Order of two Bloch levels at X in a face-centred cubic lattice with space group Fm3̄m

A particle in the infinite continuum has H = −∇² + V, with

V = −1.5 C₁
C₁ = cos 3x cos y cos z + cyclic

Lengths are in units of a/2π and energies of (2πħ/a)²/2m, for a cube of side a. Reciprocal vectors G = (h, j, l) have integer entries that are all even or all odd, and |G|² = h² + j² + l².

At Bloch vector k = (1, 0, 0), sector A is even under (x, y, z) → (−x, y, z), (x, −z, −y) and (x, −y, z). Sector B is even under (x, −z, −y), and odd under (−x, y, z) and (−x, −z, y). Bound their lowest levels, E_A and E_B, and Δ = E_B − E_A. “+ cyclic” adds the two images, under x → y → z → x, of all the terms before it in its sum.

Bounds are rounded outwards (lower ones down, upper ones up). Percentages and bounds on Δ come from the printed numbers.

Term by term, V ≥ v = −(1.5×3) = −4.5.

Sector A has symmetrized waves of kinetic energy 1, 2, 5, …, of which 15 are needed.

function | kinetic energy t | mean square
f₁ = cos x | 1 | 1/2
f₂ = cos x cos 2y + cos x cos 2z | 5 | 1/2
f₃ = cos 2x cos y cos z | 6 | 1/8
f₄ = cos x cos 2y cos 2z | 9 | 1/8
f₅ = cos 3y cos z + cos y cos 3z | 10 | 1/2
f₆ = cos 3x cos 2y + cos 3x cos 2z | 13 | 1/2
f₇ = cos 2x cos 3y cos z + cos 2x cos y cos 3z | 14 | 1/4
f₈ = cos 3x cos 2y cos 2z | 17 | 1/8
f₉ = cos 4x cos y cos z | 18 | 1/8
f₁₀ = cos x cos 4y cos 2z + cos x cos 2y cos 4z | 21 | 1/4
f₁₁ = cos 3x cos 4y + cos 3x cos 4z | 25 | 1/2
f₁₂ = cos 3x cos 4y cos 2z + cos 3x cos 2y cos 4z | 29 | 1/4
f₁₃ = cos x cos 4y cos 4z | 33 | 1/8
f₁₄ = cos x cos 6y + cos x cos 6z | 37 | 1/2
f₁₅ = cos x cos 6y cos 2z + cos x cos 2y cos 6z | 41 | 1/4

C₁f₁ = (1/2) f₃ + (1/2) f₅ + (1/2) f₇ + (1/2) f₉
Vf₁ = −0.75 f₃ − 0.75 f₅ − 0.75 f₇ − 0.75 f₉
C₁f₅ = (1/2) f₁ + (1/4) f₂ + (1/2) f₄ + (1/4) f₆ + (1/2) f₈ + (1/2) f₁₀ + (1/4) f₁₁ + (1/4) f₁₂ + (1/2) f₁₃ + (1/4) f₁₄ + (1/4) f₁₅
Vf₅ = −0.75 f₁ − 0.375 f₂ − 0.75 f₄ − 0.375 f₆ − 0.75 f₈ − 0.75 f₁₀ − 0.375 f₁₁ − 0.375 f₁₂ − 0.75 f₁₃ − 0.375 f₁₄ − 0.375 f₁₅

So f₁ has energy θ = 1, and squared couplings (after normalization) w₃ = 0.75²/4 = 0.140625, w₅ = 0.75² = 0.5625, w₇ = 0.75²/2 = 0.28125 and w₉ = 0.75²/4 = 0.140625. Orthogonal to f₁ and f₅, H ≥ t + v ≥ 2 − 4.5 = −2.5. So E = −2.51 is a lower bound if the Schur complement of H − E on f₁ and f₅ is nonnegative. Each other function lowers that by at most the product of its couplings over t + v − E, which leaves 1/2 × [[a, b], [b, c]], with
a = 3.51 − 0.140625/4.01 − 0.28125/12.01 − 0.140625/16.01 ≥ 3.442
c = 12.51 − 0.140625/3.01 − 0.140625/7.01 − 0.140625/11.01 − 0.140625/15.01 − 0.28125/19.01 − 0.140625/23.01 − 0.0703125/27.01 − 0.140625/31.01 − 0.140625/35.01 − 0.0703125/39.01 ≥ 12.387
b = −0.75
As a > 0 and ac ≥ b², E_A ≥ −2.51. From above, f₁ + u f₅ has energy (1 − 1.5 u + 10 u²)/(1 + u²), and u = 0.083 gives E_A ≤ 0.94.

Sector B starts at t = 1, 5, 6, …, of which 14 are needed.

function | t | mean square
g₁ = sin x | 1 | 1/2
g₂ = sin 2x cos y cos z | 6 | 1/8
g₃ = sin x cos 2y cos 2z | 9 | 1/8
g₄ = sin 3x cos 2y + sin 3x cos 2z | 13 | 1/2
g₅ = sin 2x cos 3y cos z + sin 2x cos y cos 3z | 14 | 1/4
g₆ = sin 3x cos 2y cos 2z | 17 | 1/8
g₇ = sin x cos 4y + sin x cos 4z | 17 | 1/2
g₈ = sin 4x cos y cos z | 18 | 1/8
g₉ = sin x cos 4y cos 2z + sin x cos 2y cos 4z | 21 | 1/4
g₁₀ = sin 5x | 25 | 1/2
g₁₁ = sin 3x cos 4y + sin 3x cos 4z | 25 | 1/2
g₁₂ = sin 5x cos 2y + sin 5x cos 2z | 29 | 1/2
g₁₃ = sin 3x cos 4y cos 2z + sin 3x cos 2y cos 4z | 29 | 1/4
g₁₄ = sin 5x cos 2y cos 2z | 33 | 1/8

C₁g₁ = −(1/2) g₂ + (1/2) g₅ + (1/2) g₈
Vg₁ = 0.75 g₂ − 0.75 g₅ − 0.75 g₈
C₁g₂ = −(1/8) g₁ + (1/8) g₃ + (1/8) g₄ + (1/4) g₆ + (1/8) g₇ + (1/8) g₉ + (1/8) g₁₀ + (1/8) g₁₁ + (1/8) g₁₂ + (1/8) g₁₃ + (1/8) g₁₄
Vg₂ = 0.1875 g₁ − 0.1875 g₃ − 0.1875 g₄ − 0.375 g₆ − 0.1875 g₇ − 0.1875 g₉ − 0.1875 g₁₀ − 0.1875 g₁₁ − 0.1875 g₁₂ − 0.1875 g₁₃ − 0.1875 g₁₄

Here θ = 1, and w₂ = 0.75²/4 = 0.140625, w₅ = 0.75²/2 = 0.28125 and w₈ = 0.75²/4 = 0.140625. Keeping g₁ and g₂, with E = 0.499 below 5 − 4.5:
a = 0.501 − 0.28125/9.001 − 0.140625/13.001 ≥ 0.4589
c = 1.37525 − (9/1024)/4.001 − (9/256)/8.001 − 0.0703125/12.001 − (9/512)/16.001 − 0.0703125/20.001 − (27/512)/24.001 − (9/1024)/28.001 ≥ 1.3556
b = 0.1875
As a > 0 and ac ≥ b², E_B ≥ 0.499. From above, g₁ + u g₂ has energy (1 + 0.375 u + 1.5 u²)/(1 + 0.25 u²), and u = −0.15 gives E_B ≤ 0.973.

So far −0.441 ≤ Δ ≤ 3.483, which leaves the order open. Now let P project on a sector's n functions of least kinetic energy, listed above or not. Ritz's upper bound ignores the rest. Schur's lower bound keeps the couplings to them, but lowers V to −4.5 among them. Aronszajn's lowers W = V + 4.5 ≥ 0 to WP(PWP)⁻¹PW, and also bounds the second level, which Temple's inequality needs.

sector | n | Ritz (upper) | Schur | Aronszajn | Temple | (upper − best lower)/splitting | time
A | 1 | 1.00 | −2.51 | −2.51 | no bound | 5093% | 5 ms
A | 3 | 1.00 | 0.62 | 0.68 | −1.00 | 464% | 6 ms
A | 7 | 0.908 | 0.858 | 0.860 | 0.340 | 70% | 6 ms
A | 17 | 0.87375 | 0.87314 | 0.87315 | 0.85603 | 0.87% | 8 ms
A | 38 | 0.8732230 | 0.8732187 | 0.8732187 | 0.8729920 | 0.0062% | 11 ms
A | 85 | 0.87321904 | 0.87321903 | 0.87321903 | 0.87321871 | 1.5×10⁻⁵% | 22 ms
B | 1 | 1.00 | 0.49 | 0.49 | no bound | 740% | 5 ms
B | 3 | 0.973 | 0.927 | 0.928 | 0.850 | 65% | 5 ms
B | 7 | 0.951 | 0.939 | 0.939 | 0.914 | 17% | 5 ms
B | 17 | 0.942165 | 0.942127 | 0.942128 | 0.941841 | 0.054% | 6 ms
B | 39 | 0.94213237 | 0.94213202 | 0.94213202 | 0.94212796 | 0.00051% | 8 ms

Hence 0.06891298 ≤ Δ ≤ 0.06891334, and A is lower. Among all the levels at this k (uncertified), E_A is band 1 and E_B is band 2.

First-order perturbation theory gives Δ = 0, missing the splitting. Second order gives 1 − 0.140625/5 − 0.5625/9 − 0.28125/13 − 0.140625/17 ≈ 0.87947 for A, which is provably too high, by about 9.1% of |Δ|. For B it gives 1 − 0.140625/5 − 0.28125/13 − 0.140625/17 ≈ 0.94197, which is provably too low, by about 0.24% of |Δ|.

Against E_A ≈ 0.8732, at n = 7 the Ritz value, 0.9077, is 0.0345 too high and the Schur bound, 0.8582, is 0.0150 too low. The omitted part of the state has mean kinetic energy 15 and mean potential −0.5 (uncertified), where the bound assumes −4.5. Giving every omitted function the least of their kinetic energies, 13, makes the Schur bound 0.8437, which multiplies its error by 2.0.